Bound states of a waveguide link with two leads

· A · ↑
B C D E
↓ · · ·

The lettered columns are 3, 3, 2 and 1 wide, and the rows, from the top, 2 and 3 high. Each arrow continues its row or column to infinity. With hard walls, bound the eigenvalues λₙ of −∇² below the continuum.

Bounds are rounded outwards (lower ones down, upper ones up). Gaps and binding energies come from the printed numbers.

The leads are 1 and 3 wide, so the continuum's edge is π²/9 = 1.096623. Cutting off the leads and separating these pieces, with Neumann conditions on all sides that aren't entirely wall, can only lower any level that lies below the edge:

piece | size | hard on | levels/π²
AC | 3×5 | bottom, top | 0 + (1/5)² = 1/25; too high: (1/3)² + (1/5)² = 34/225
B | 3×3 | left, top | (1/6)² + (1/6)² = 1/18; too high: (1/6)² + (1/2)² = 5/18
D | 2×3 | bottom, top | too high: 0 + (1/3)² = 1/9
E | 1×3 | right, bottom | too high: (1/2)² + (1/6)² = 5/18

With two values below 1/9, at most two levels lie there. Hard walls around BCDE give 10/81, too high to show binding.

Cut each lead off. A hard wall at the cut raises the levels. A Robin wall with the coefficient κ = √(t − ε), where t is that lead's threshold, can only lower any level that lies below the energy ε. With ε at the edge, finite elements (Lehmann–Goerisch from below, Ritz from above) bracket the count:

lead kept, in widths | Robin levels ≥ | hard levels ≤ | count | time
0 | 0.8093, 1.162 | 0.9278, 1.548 | 1 | 0.3 s
1/2 | 0.8631, 1.146 | 0.8870, 1.305 | 1 | 0.4 s
3/2 | 0.8738, 1.123 | 0.8754, 1.190 | 1 | 0.5 s

Putting ε at the level gives the lower bound below, and trial tails that decay at the rate κ give the upper one. Binding is the edge minus the upper bound.

n | widest lead's κ | lower | upper | binding/edge | gap/binding
1 | 0.471 | 0.874622 | 0.874640 | 20.2% | 0.0081%

So exactly one level lies below the edge. The maps give the trial probabilities in percent (uncertified).

n = 1, with 6% in the leads:
 ·  7  ·  ·
25 56  6 <1